Necessary and sufficient conditions for the well 1/(1 + r²)⁴ to bind in two dimensions

In the continuum in two dimensions, H = −∇² − g v(r) (ħ = 1, mass ½), with v(r) = 1/(1 + r²)⁴. For angular momenta m = 1, 2, 3, 4, 5, 7 and 15, bound the coupling at which the first bound state appears.

Bounds and their coefficients are rounded outwards (lower bounds down, sufficient couplings up). The table of lower bounds and the errors come from the printed numbers.

With t = ln r and λ = m, a sector binds exactly when some w(t), which stands for the radial function, has ∫(w′² + λ²w²) dt < g∫q w² dt, where q = r²v. Hölder's inequality and the sharp Sobolev inequality on the line then require g^p I(p) ≥ C(2λ)^(2p−1), with I(p) = ∫q^p dt and C = p^p Γ(p)²/((p − 1)^(p−1) Γ(2p)) (Glaser–Martin–Grosse–Thirring). p = 1 is Bargmann's condition.

I(1) = ∫ r/(1 + r²)⁴ dr = 1/6 ≈ 0.166667, so g ≥ 12λ
I(5/4) = ∫ r^(3/2)/(1 + r²)⁵ dr ≈ 0.0835210, so g ≥ 18.789λ^(6/5)
I(3/2) = ∫ r²/(1 + r²)⁶ dr = 7π/512 ≈ 0.0429515, so g ≥ 20.822λ^(4/3)
I(2) = ∫ r³/(1 + r²)⁸ dr = 1/84 ≈ 0.01190476, so g ≥ 21.166λ^(3/2)
I(3) = ∫ r⁵/(1 + r²)¹² dr = 1/990 ≈ 0.00101010, so g ≥ 19.245λ^(5/3)
I(4) = ∫ r⁷/(1 + r²)¹⁶ dr = 1/10920 ≈ 0.0000915751, so g ≥ 17.540λ^(7/4)
I(6) = ∫ r¹¹/(1 + r²)²⁴ dr = 1/1211364 ≈ 8.25516×10⁻⁷, so g ≥ 15.404λ^(11/6)
p → ∞ is Hardy's bound. q peaks at r ≈ 0.577, where dq/dr = −2r(3r² − 1)/(1 + r²)⁵ vanishes, and q ≤ 0.10546875 gives g ≥ 256λ²/27.

The resulting lower bounds on g are:
m | p = 1 | 5/4 | 3/2 | 2 | 3 | 4 | 6 | ∞
1 | 12.0 | 18.7 | 20.82 | 21.16 | 19.2 | 17.5 | 15.4 | 9.48
2 | 24.0 | 43.1 | 52.4 | 59.8 | 61.09 | 58.9 | 54.8 | 37.9
3 | 36.0 | 70.2 | 90.0 | 109 | 120.09 | 119.94 | 115.4 | 85.3
4 | 48.0 | 99.1 | 132 | 169 | 193.9 | 198.44 | 195.6 | 151
5 | 60.0 | 129 | 178 | 236 | 281 | 293.2 | 294.4 | 237
7 | 84.0 | 194 | 278 | 391 | 492 | 528 | 545.73 | 464
15 | 180 | 484 | 770 | 1229 | 1755 | 2005 | 2206 | 2133

Any trial w gives a sufficient coupling, the left side's integral over the right's. Calogero's has a kink at r = R, and the Sobolev optimizers are smooth.
m = 1: min(r/R, R/r) with R = 0.55 gives 2/0.074978, or 26.7. sech(ln(r/0.52)) gives (8/3)/0.124067, or 21.50.
m = 2: min(r/R, R/r)² with R = 0.56 gives 4/0.046147, or 86.7. sech²(ln(r/0.54)) gives (32/5)/0.103373, or 61.92.
m = 3: min(r/R, R/r)³ with R = 0.56 gives 6/0.032797, or 183. sech²(3 ln(r/0.55)/2) gives (48/5)/0.0793163, or 121.04.
m = 4: min(r/R, R/r)⁴ with R = 0.56 gives 8/0.025275, or 317. sech³(4 ln(r/0.56)/3) gives (512/35)/0.0735652, or 198.86.
m = 5: min(r/R, R/r)⁵ with R = 0.57 gives 10/0.020515, or 488. sech⁵(ln(r/0.56)) gives (5120/231)/0.0746820, or 296.8.
m = 7: min(r/R, R/r)⁷ with R = 0.58 gives 14/0.014845, or 944. sech⁵(7 ln(r/0.56)/5) gives (1024/33)/0.0567211, or 547.07.
m = 15: min(r/R, R/r)¹⁵ with R = 0.58 gives 30/0.00700773, or 4281. sech⁸(15 ln(r/0.57)/8) gives (196608/2431)/0.0348359, or 2322.

A validated node count gives the true thresholds, and relative errors are measured from the middle of its interval. The table has them for the better upper bound and for the best finite p above. Its last columns share out the latter's loss, unless that is negligible, between the two inequalities, in the true state (uncertified).
m | between | upper bound's error | p | its error | Hölder's share | Sobolev's
1 | 21.382 and 21.383 | 0.55% | 2 | 1.0% | 69% | 31%
2 | 61.584 and 61.585 | 0.54% | 3 | 0.80% | 63% | 37%
3 | 120.685 and 120.686 | 0.29% | 3 | 0.49% | 63% | 37%
4 | 198.717 and 198.718 | 0.072% | 4 | 0.14% | 69% | 31%
5 | 295.69 and 295.70 | 0.37% | 6 | 0.44% | 56% | 44%
7 | 546.518 and 546.519 | 0.10% | 6 | 0.14% | 60% | 40%
15 | 2308.2 and 2308.3 | 0.60% | 6 | 4.4% | 53% | 47%